Ground state of 9 particles with the Coulomb repulsion 1/r in a hard-walled disc

9 identical classical particles are confined to the disc ρ ≤ 1 in 2 dimensions. Each of the 36 pairs adds v = 1/r, with r the straight-line distance. Enclose the lowest energy E₀ over all configurations.

Bounds are rounded outwards (lower ones down, upper ones up). Gaps come from the printed bounds.

The tangent in r² at r = 1.5 gives v ≥ 1 − 0.14815r² (rounded outwards). All points lie in a ball of squared radius 1, so Σ_pairs r² ≤ 81, and E₀ ≥ 23.99. A regular 9-gon at ρ = 1 has the distances 0.684, 1.286, 1.732, 1.97. Unrounded, they give v = 1.461902, 0.7778619, 0.5773503, 0.5077133, so E₀ ≤ 29.92345.

The best of 600 numerical descents (9 mirror lines), with its particles grouped by ρ, and with distances and energies from the unrounded positions:
particles | ρ | azimuths φ (°) | nearest r | Σv within
9 | 1 | 0 40 80 120 160 200 240 280 320 | 0.684 | 29.92345
The total, verified and rounded up, gives E₀ ≤ 29.92345.

Let K(x, x′) = Σ_m K_m(ρ, ρ′) cos m(φ − φ′). If each K_m is a positive semidefinite form in a few functions of ρ, then Σ_ij K, with i = j included, is a sum of squares. Subtracting it and sharing the one-body terms among the pairs gives E₀ ≥ 36 min [v − 2K(x, x′) + W(x) + W(x′)] with W = −K(x, x)/8. With functions adapted to the trial configuration above, a semidefinite program picks K at sampled positions, and the minimum is then bounded rigorously on small cells that cover all positions. Its dual, the relaxed optimum, is a pair distribution that no configuration need have. The table gives its (uncertified) particle count and mean ρ. Gaps are relative to 9a|v′(a)| = 13.2, with a = 0.684 the median nearest distance.
functions for m = 0, 1, … | relaxed optimum | lower bound | gap | seconds
2 1 1 | 9 at 1 | 26.85 | 23% | 4.3
3 2 1 1 1 | 9 at 1 | 29.232 | 5.2% | 4.6
4 3 2 2 1 1 1 1 | 9 at 1 | 29.92245 | 0.0076% | 5.9

A harmonic costs nothing on a thin ring where its own sum vanishes. On the trial's largest row, the unrounded angles give Σ_ij cos m(φ − φ′) = 0 for m = 1 to 7. Most of the best kernel's gap of 0.00100 is lost in passing from sampled positions to whole cells.

In all, 29.92245 ≤ E₀ ≤ 29.92345, a gap of 0.0076% against the tangent's 45%.